Diffusion coefficient of a generalized exclusion process with up to 2 particles a site

Each site of an infinite chain holds 0 to 2 particles. Strings of adjacent sites change at these rates:
10 ⇌ 01: 2 both ways
11 ⇌ 02: 4 forward, 2 back
20 ⇌ 11: 2 forward, 4 back
21 ⇌ 12: 1 both ways
In equilibrium the sites are independent, and 0, 1, 2 have probabilities 1/4, 1/4, 1/2. Particles are conserved, so there is no gap: if nothing else is conserved, hydrodynamics predicts that a wave of small wave number k relaxes at the rate Dk². Bound the Green–Kubo coefficient D.

Bounds are rounded outwards (lower ones down, upper ones up). Percentages come from the printed bounds, and the one after “at least” is rounded down.

The density is 5/4, and the particle number's variance per site is χ = 11/16. By the Varadhan–Spohn formula, Dχ is the infimum of ΣPc(d + δG)². The sum is over the forward moves, of probability P, rate c and particle displacement d, and δG is the change in any weighted count G of local patterns. G = 0 gives Dχ ≤ (1/16)(2) + (1/16)(4) + (1/8)(2) + (1/8) = 3/4, so D ≤ 12/11.

Upper bounds. Let N count a pattern, with * for any site. Scaling one count optimally removes b²/A, where b = ΣPc·d·δG and A = ΣPc·δG². For G = N(12) − N(21), the flux Pc splits by (d, δG) as (1, −1): 3/16, (1, 0): 45/128, (1, 1): 11/64, (1, 2): 5/128. The distinct gains from a pattern of up to 3 sites that contains no 0, alone or less its mirror image:
G | b | A | D ≤
N(12) | 1/32 | 3/8 | 1.088
N(112) | 1/128 | 183/512 | 1.091
N(122) | 1/64 | 27/128 | 1.090
N(12) − N(21) | 1/16 | 33/64 | 1.080
N(112) − N(211) | 1/64 | 285/1024 | 1.090
N(122) − N(221) | 1/32 | 85/256 | 1.087
Together, N(12) − N(21), N(112) − N(211) and N(1*2) − N(2*1) have A = [[528,212,16], [212,285,264], [16,264,672]]/1024 and b = (1/16, 1/64, 0). The weights −A⁻¹b = (−0.156, 0.0886, −0.0311) remove b·A⁻¹b, and give D ≤ 1.079.

Lower bounds. Take other reversible rates a, of either sign, on the same moves, such that forward minus backward rates in a window equal h(window less its last site) − h(window less its first). Then ΣPa·δG = 0 for every G, and Cauchy–Schwarz gives Dχ ≥ (ΣPad)²/Σ(Pa²/c).
With each rule padded to 2 sites, take a = 3 for 10→01, 10 for 11→02, 5 for 20→11, 2 for 21→12. Then h = 3[1] + 5[2], where brackets test a pattern. So Dχ ≥ (27/16)²/(125/32), and D ≥ 1.060.
With each rule padded to 4 sites, take a = 9 for 0100→0010, 12 for 0101→0011, 9 for 0102→0012, 12 for 1100→1010, 15 for 1101→1011, 12 for 1102→1012, 9 for 2100→2010, 12 for 2101→2011, 9 for 2102→2012, 26 for 0110→0020, 26 for 0111→0021, 28 for 0112→0022, 26 for 1110→1020, 26 for 1111→1021, 28 for 1112→1022, 24 for 2110→2020, 24 for 2111→2021, 26 for 2112→2022, 13 for 0200→0110, 13 for 0201→0111, 12 for 0202→0112, 13 for 1200→1110, 13 for 1201→1111, 12 for 1202→1112, 14 for 2200→2110, 14 for 2201→2111, 13 for 2202→2112, 4 for 0210→0120, 5 for 0211→0121, 5 for 0212→0122, 5 for 1210→1120, 6 for 1211→1121, 6 for 1212→1122, 5 for 2210→2120, 6 for 2211→2121, 6 for 2212→2122. Then h = 9[*1*] + 3[*11] + 13[*2*] + [*22] − 3[1*1] + 3[11*] − 4[112] + 4[121] + [2*2] − 4[211] − 2[212] + [22*] − 2[222]. So Dχ ≥ (147/32)²/(7313/256), and D ≥ 1.074.

Optimizing over all patterns, or all such rates, within a window:
sites | independent choices of a | D ≥ | D ≤ | seconds
2 | 2 | 1.060 | 1.0799 | <0.01
3 | 2 | 1.060 | 1.07870 | 0.01
4 | 8 | 1.0753 | 1.07847 | 0.1
5 | 16 | 1.0758 | 1.07842 | 0.8
6 | 54 | 1.07778 | – | 0.6

So 1.07778 ≤ D ≤ 1.07842, a width of 0.059% of the upper bound. The uncorrelated estimate G = 0 is too high by at least 1.1%. With the same rates at other densities (a on 5 sites, G on 4):
density | bound from G = 0 | D ≥ | D ≤
13/92 | 1.523 | 1.518 | 1.519
1/2 | 1.258 | 1.243 | 1.247
39/22 | 1.024 | 1.017 | 1.019
333/172 | 1.005 | 1.003 | 1.004